Is there a gap in a qubit chain with the move 100 ↔ 111?

Each site of an infinite chain has the states |0⟩, |1⟩, and H = Σhᵢ, where hᵢ acts on 3 consecutive sites as P₁ + (1/2)P₂, with orthogonal projectors on
P₁: 2|100⟩ − |111⟩
P₂: |110⟩
Bound Δ, the infimum of the positive spectrum over all finite defects and domain walls between zero-energy states.

All bounds are rounded outwards (lower ones down, upper ones up). The percentage width comes from the printed bounds, as does the percentage after “at least”, which is rounded down.

Up to period 3, the repeating patterns on which no term acts are 0 and 01.

Upper bounds. H maps a finite defect in such patterns only to other shapes and positions of it, and any positive level among these is at least Δ. A search of hundreds of defects for low levels gave these examples:
- …000 10001 1010… and …000 11101 1010… form a closed class, which stays in place. On it 10H = [[13,−4], [−4,12]]. Here the lowest level is (25 − √65)/20 ≤ 0.8469.
- …000 1 1010… cannot move. On it H = 1/2.
- …000 11 1010… and …000 100 0101… form a closed class, which stays in place. On it 10H = [[7,−4], [−4,8]]. Here the lowest level is (15 − √65)/20 ≤ 0.346888.

On 4 sites, h₁+h₂ splits the strings on which it acts into connected classes:
0100 0111: [[4,−2], [−2,1]]/5, eigenvalues 0, 1
0110 (and 1 more with this spectrum): 1/2
1000 1110: [[8,−4], [−4,7]]/10, characteristic polynomial 10x² − 15x + 4, eigenvalues (15 − √65)/20, (15 + √65)/20
1001 1100 1111: [[8,0,−4], [0,13,−4], [−4,−4,4]]/10, characteristic polynomial 50x³ − 125x² + 78x − 4, eigenvalues 0.0562, 0.957, 1.49

On 5 sites, h₁+h₂+h₃ has these classes:
00100 00111 (and 1 more with this spectrum): [[4,−2], [−2,1]]/5, eigenvalues 0, 1
00110 (and 4 more with this spectrum): 1/2
01000 01110 (and 1 more with this spectrum): [[8,−4], [−4,7]]/10, characteristic polynomial 10x² − 15x + 4, eigenvalues (15 − √65)/20, (15 + √65)/20
01001 01100 01111: [[8,0,−4], [0,13,−4], [−4,−4,4]]/10, characteristic polynomial 50x³ − 125x² + 78x − 4, eigenvalues 0.0562, 0.957, 1.49
10000 10011 11001 11100 11111: [[8,0,0,−4,0], [0,8,0,0,−4], [0,0,13,0,−4], [−4,0,0,15,−4], [0,−4,−4,−4,6]]/10, characteristic polynomial 2500x⁵ − 12500x⁴ + 22675x³ − 17965x² + 5716x − 416, eigenvalues 0.101, 0.638, 0.967, 1.44, …
10010 11000 11110: [[8,0,−4], [0,13,−4], [−4,−4,9]]/10, characteristic polynomial 100x³ − 300x² + 261x − 60, eigenvalues 0.363, 1.03, 1.61

A short certificate, checked exactly, is M = 0.27{h₁,h₂} + 0.3{h₂,h₃} + 0.29{h₃,h₄} + 0.14{h₄,h₅} + 0.36{h₁,h₃} + 0.37{h₂,h₄} + 0.27{h₃,h₅} + 0.4{h₁,h₄} + 0.6{h₂,h₅} + {h₁,h₅} + ΣᵢΣ_P aᵢ(P) g(P) Pᵢ ≥ 0, where h = Σg(P) P:
projector | g | a₁, a₂, a₃, a₄, a₅ | g − Σa
P₁ | 1 | 0.1, 0.2, 0.25, 0.25, 0.09 | 0.11
P₂ | 1/2 | 0.01, 0.1, 0.14, 0.1, 0.04 | 0.11
The anticommutators have total weight 1 at each distance up to 4, as in H², and farther terms commute and have products ≥ 0. So the translates of M add up to at most H² − 0.11H, and Δ ≥ 0.11.

Lower bounds. Let εₘ be the least nonzero level of m consecutive terms with open ends. Terms more than 2 apart commute, so their products are ≥ 0, and ‖h‖ ≤ 1. Squaring the block and adding its translates, as Knabe did, then gives Δ ≥ (mεₘ − 2²)/(m − 2), which no length below makes positive. More flexibly, a semidefinite program makes Σᵢⱼhᵢhⱼ/(m − |i − j|) − γΣhᵢ/m + Y⊗1 − 1⊗Y ≥ 0 on the block, where Y acts on the excited states of m − 1 terms, within each class of strings that they connect. Over all translates Y cancels and only distant products are missing, so H² ≥ γH and Δ ≥ γ.
m | largest matrix | εₘ ≥ | in the class of | unknowns in Y | γ | seconds
3 | 5 | 0.0562 | 01001 | 12 | 0.155 | 0.06
4 | 8 | 0.0562 | 001001 | 40 | 0.290 | 0.1
5 | 13 | 0.0562 | 0001001 | 118 | 0.331 | 0.2
6 | 21 | 0.0562 | 00001001 | 328 | 0.346887 | 0.5
7 | 34 | 0.0562 | 000001001 | – | not run | 0.09
8 | 55 | 0.0562 | 0000001001 | – | not run | 0.1
9 | 89 | 0.0562 | 00000001001 | – | not run | 0.3

What mattered at m = 6. Each version of that inequality is limited by a worst block state (uncertified), whose products at distance 0, 1, … add up to about the best γ, in units of its energy. With Y = 0 it has ≈0, ≈0, ≈0, ≈0, 65, 35% of its energy on successive terms (averaged over degenerate states), whereas Y forces equal shares.
version | % of its energy in the leading parts of h | products by distance | γ
Y = 0 | P₂: 63, P₁: 37 | 0.685, −0.753, ≈0, ≈0, ≈0, ≈0 | none
no products beyond distance 2 | P₂: 82, P₁: 18 | 0.591, −0.310, −0.026 | 0.254
full | P₂: 81, P₁: 19 | 0.595, −0.248, ≈0, ≈0, ≈0, ≈0 | 0.346887

So 0.346887 ≤ Δ ≤ 0.346888, a width of under 0.001% of the upper bound. The level ε₉ ≤ 0.0563, with ≈0, ≈0, ≈0, ≈0, ≈0, ≈0, ≈0, 67, 33% of its energy on successive terms (averaged over its degenerate states), lies at least 83% below Δ: the ends put it inside the bulk gap.